Order of two Bloch levels at M in a hexagonal lattice with space group P6mm

A particle in the infinite continuum has H = −∇² + V, with

V = C₁ + 0.6 C₂
C₁ = [cos x + cos y + cos(x − y)] cos z
C₂ = [cos(2x − y) + cos(x − 2y) + cos(x + y)] sin z

The coordinates are the phases bᵢ·r of the cell's reciprocal basis, so ∇² = ∂x² + ∂x∂y + ∂y² + 1.5∂z², with energies in units of ħ²b₁²/2m. Reciprocal vectors G = (h, j, l) have integer entries, and |G|² = h² + hj + j² + 1.5l².

At Bloch vector k = (1/2, 0, 0), sector A is even under (x, y, z) → (−x, −x + y, z) and (−x, −y, z). Sector B is odd under (−x, −x + y, z) and (−x, −y, z). Bound their lowest levels, E_A and E_B, and Δ = E_B − E_A.

Bounds are rounded outwards (lower ones down, upper ones up). Percentages, and bounds on Δ for this V, come from the printed numbers.

Term by term V ≥ −(1×3 + 0.6×3) = −4.8, and subdividing the cell proves V ≥ v = −3.5.

Sector A has symmetrized waves of kinetic energy 0.25, 0.75, 1.75, …, of which 17 are needed.

function | kinetic energy t | mean square
f₁ = cos(x/2) | 0.25 | 1/2
f₂ = cos(3x/2 − y) + cos(x/2 + y) | 1.75 | 1
f₃ = cos(x/2) cos z | 1.75 | 1/4
f₄ = cos(x/2 − y) cos z | 2.25 | 1/4
f₅ = cos(3x/2 − y) cos z + cos(x/2 + y) cos z | 3.25 | 1/2
f₆ = cos(3x/2 − y) sin z + cos(x/2 + y) sin z | 3.25 | 1/2
f₇ = cos(3x/2 − 2y) + cos(x/2 − 2y) | 3.25 | 1
f₈ = cos(3x/2) cos z | 3.75 | 1/4
f₉ = cos(3x/2 − 2y) sin z + cos(x/2 − 2y) sin z | 4.75 | 1/2
f₁₀ = cos(5x/2 − y) sin z + cos(3x/2 + y) sin z | 6.25 | 1/2
f₁₁ = cos(x/2) cos 2z | 6.25 | 1/4
f₁₂ = cos(x/2 − y) sin 2z | 6.75 | 1/4
f₁₃ = cos(3x/2 − y) cos 2z + cos(x/2 + y) cos 2z | 7.75 | 1/2
f₁₄ = cos(3x/2) sin 2z | 8.25 | 1/4
f₁₅ = cos(3x/2 − 2y) cos 2z + cos(x/2 − 2y) cos 2z | 9.25 | 1/2
f₁₆ = cos(5x/2 − 2y) sin 2z + cos(x/2 + 2y) sin 2z | 11.25 | 1/2
f₁₇ = cos(3x/2 − 3y) sin 2z | 12.75 | 1/4

C₁f₁ = (1/2) f₃ + f₄ + (1/2) f₅ + (1/2) f₈
C₂f₁ = (1/2) f₆ + (1/2) f₉ + (1/2) f₁₀
Vf₁ = 0.5 f₃ + f₄ + 0.5 f₅ + 0.3 f₆ + 0.5 f₈ + 0.3 f₉ + 0.3 f₁₀
C₁f₄ = (1/2) f₁ + (1/4) f₂ + (1/4) f₇ + (1/2) f₁₁ + (1/4) f₁₃ + (1/4) f₁₅
C₂f₄ = (1/4) f₁₂ + (1/2) f₁₄ + (1/4) f₁₆ + (1/4) f₁₇
Vf₄ = 0.5 f₁ + 0.25 f₂ + 0.25 f₇ + 0.5 f₁₁ + 0.15 f₁₂ + 0.25 f₁₃ + 0.3 f₁₄ + 0.25 f₁₅ + 0.15 f₁₆ + 0.15 f₁₇

So f₁ has energy θ = 0.25, and squared couplings (after normalization) w₃ = 0.5²/2 = 0.125, w₄ = 1²/2 = 0.5, w₅ = 0.5² = 0.25, w₆ = 0.3² = 0.09, w₈ = 0.5²/2 = 0.125, w₉ = 0.3² = 0.09 and w₁₀ = 0.3² = 0.09. Orthogonal to f₁ and f₄, H ≥ t + v ≥ 0.75 − 3.5 = −2.75. So E = −2.76 is a lower bound if the Schur complement of H − E on f₁ and f₄ is nonnegative. Each other function lowers that by at most the product of its couplings over t + v − E, which leaves 1/2 × [[a, b], [b, c]], with
a = 3.01 − 0.125/1.01 − 0.34/2.51 − 0.125/3.01 − 0.09/4.01 − 0.09/5.51 ≥ 2.67
c = 2.505 − 0.125/1.01 − 0.125/2.51 − 0.125/5.51 − 0.01125/6.01 − 0.0625/7.01 − 0.045/7.51 − 0.0625/8.51 − 0.0225/10.51 − 0.01125/12.01 ≥ 2.281
b = 0.5
As a > 0 and ac ≥ b², E_A ≥ −2.76. From above, f₁ + u f₄ has energy (0.25 + u + 1.125 u²)/(1 + 0.5 u²), and u = −0.45 gives E_A ≤ 0.03.

Sector B starts at t = 0.25, 1.75, 1.75, …, of which 15 are needed.

function | t | mean square
g₁ = sin(x/2) | 0.25 | 1/2
g₂ = sin(3x/2 − y) + sin(x/2 + y) | 1.75 | 1
g₃ = sin(x/2) cos z | 1.75 | 1/4
g₄ = sin(3x/2) | 2.25 | 1/2
g₅ = sin(3x/2 − y) sin z + sin(x/2 + y) sin z | 3.25 | 1/2
g₆ = sin(3x/2 − y) cos z + sin(x/2 + y) cos z | 3.25 | 1/2
g₇ = sin(3x/2) cos z | 3.75 | 1/4
g₈ = sin(3x/2 − 2y) sin z − sin(x/2 − 2y) sin z | 4.75 | 1/2
g₉ = sin(5x/2 − y) sin z + sin(3x/2 + y) sin z | 6.25 | 1/2
g₁₀ = sin(x/2) cos 2z | 6.25 | 1/4
g₁₁ = sin(3x/2 − y) sin 2z + sin(x/2 + y) sin 2z | 7.75 | 1/2
g₁₂ = sin(3x/2 − y) cos 2z + sin(x/2 + y) cos 2z | 7.75 | 1/2
g₁₃ = sin(3x/2) cos 2z | 8.25 | 1/4
g₁₄ = sin(3x/2 − 2y) sin 2z − sin(x/2 − 2y) sin 2z | 9.25 | 1/2
g₁₅ = sin(5x/2 − y) sin 2z + sin(3x/2 + y) sin 2z | 10.75 | 1/2

C₁g₁ = −(1/2) g₃ + (1/2) g₆ + (1/2) g₇
C₂g₁ = −(1/2) g₅ + (1/2) g₈ + (1/2) g₉
Vg₁ = −0.5 g₃ − 0.3 g₅ + 0.5 g₆ + 0.5 g₇ + 0.3 g₈ + 0.3 g₉
C₁g₃ = −(1/4) g₁ + (1/4) g₂ + (1/4) g₄ − (1/4) g₁₀ + (1/4) g₁₂ + (1/4) g₁₃
C₂g₃ = −(1/4) g₁₁ + (1/4) g₁₄ + (1/4) g₁₅
Vg₃ = −0.25 g₁ + 0.25 g₂ + 0.25 g₄ − 0.25 g₁₀ − 0.15 g₁₁ + 0.25 g₁₂ + 0.25 g₁₃ + 0.15 g₁₄ + 0.15 g₁₅

Here θ = 0.25, and w₃ = 0.5²/2 = 0.125, w₅ = 0.3² = 0.09, w₆ = 0.5² = 0.25, w₇ = 0.5²/2 = 0.125, w₈ = 0.3² = 0.09 and w₉ = 0.3² = 0.09. Keeping g₁ and g₃, with E = −1.83 below 1.75 − 3.5:
a = 2.08 − 0.34/1.58 − 0.125/2.08 − 0.09/3.08 − 0.09/4.58 ≥ 1.755
c = 1.79 − 0.125/0.08 − 0.0625/0.58 − 0.03125/4.58 − 0.085/6.08 − 0.03125/6.58 − 0.0225/7.58 − 0.0225/9.08 ≥ 0.088
b = −0.25
As a > 0 and ac ≥ b², E_B ≥ −1.83. From above, g₁ + u g₃ has energy (0.25 − 0.5 u + 0.875 u²)/(1 + 0.5 u²), and u = 0.32 gives E_B ≤ 0.18.

So far −1.86 ≤ Δ ≤ 2.94, which leaves the order open. Now let P project on a sector's n functions of least kinetic energy, listed above or not. Ritz's upper bound ignores the rest. Schur's lower bound keeps the couplings to them, but lowers V to −3.5 among them. Aronszajn's lowers W = V + 3.5 ≥ 0 to WP(PWP)⁻¹PW, and also bounds the second level, which Temple's inequality needs.

sector | n | Ritz (upper) | Schur | Aronszajn | Temple | (upper − best lower)/splitting | time
A | 1 | 0.25 | −2.76 | −2.76 | no bound | 775% | 4 ms
A | 5 | 0.09 | −1.71 | −1.46 | no bound | 399% | 4 ms
A | 11 | −0.26 | −0.64 | −0.58 | −4.86 | 82% | 5 ms
A | 27 | −0.371 | −0.417 | −0.412 | −0.770 | 11% | 8 ms
A | 67 | −0.3985 | −0.3998 | −0.3997 | −0.4217 | 0.31% | 16 ms
A | 151 | −0.3994831 | −0.3994906 | −0.3994904 | −0.3997614 | 0.0019% | 47 ms
B | 1 | 0.25 | −1.83 | −1.78 | no bound | 523% | 4 ms
B | 4 | 0.17 | −1.30 | −1.26 | no bound | 368% | 4 ms
B | 10 | 0.04 | −0.09 | −0.09 | −0.29 | 33% | 5 ms
B | 26 | −0.0080 | −0.0128 | −0.0127 | −0.0424 | 1.2% | 7 ms
B | 58 | −0.01101 | −0.01131 | −0.01131 | −0.01469 | 0.077% | 15 ms
B | 128 | −0.0112410 | −0.0112427 | −0.0112427 | −0.0112806 | 0.00044% | 48 ms

Hence 0.3882404 ≤ Δ ≤ 0.3882494, and A is lower. Among all the levels at this k (uncertified), E_A is band 1 and E_B is band 2.

First-order perturbation theory gives Δ = 0, missing the splitting. Second order gives 0.25 − 0.125/1.5 − 0.5/2 − 0.34/3 − 0.125/3.5 − 0.09/4.5 − 0.09/6 ≈ −0.2674 for A, which is provably too high, by about 34% of |Δ|. For B it gives 0.25 − 0.125/1.5 − 0.34/3 − 0.125/3.5 − 0.09/4.5 − 0.09/6 ≈ −0.0174, which is provably too low, by about 1.6% of |Δ|.

By Hellmann–Feynman, ⟨C⟩ is a level's slope in that term's amplitude. Every term has mean 0 in f₁ and g₁. The means in the converged states are uncertified, and the last column is proved.

term | mean in state A | in state B | Δ without the term
C₁ | −1.24 | −0.38 | [−0.000001, 0.000001]
C₂ | −0.26 | −0.22 | [0.376, 0.377]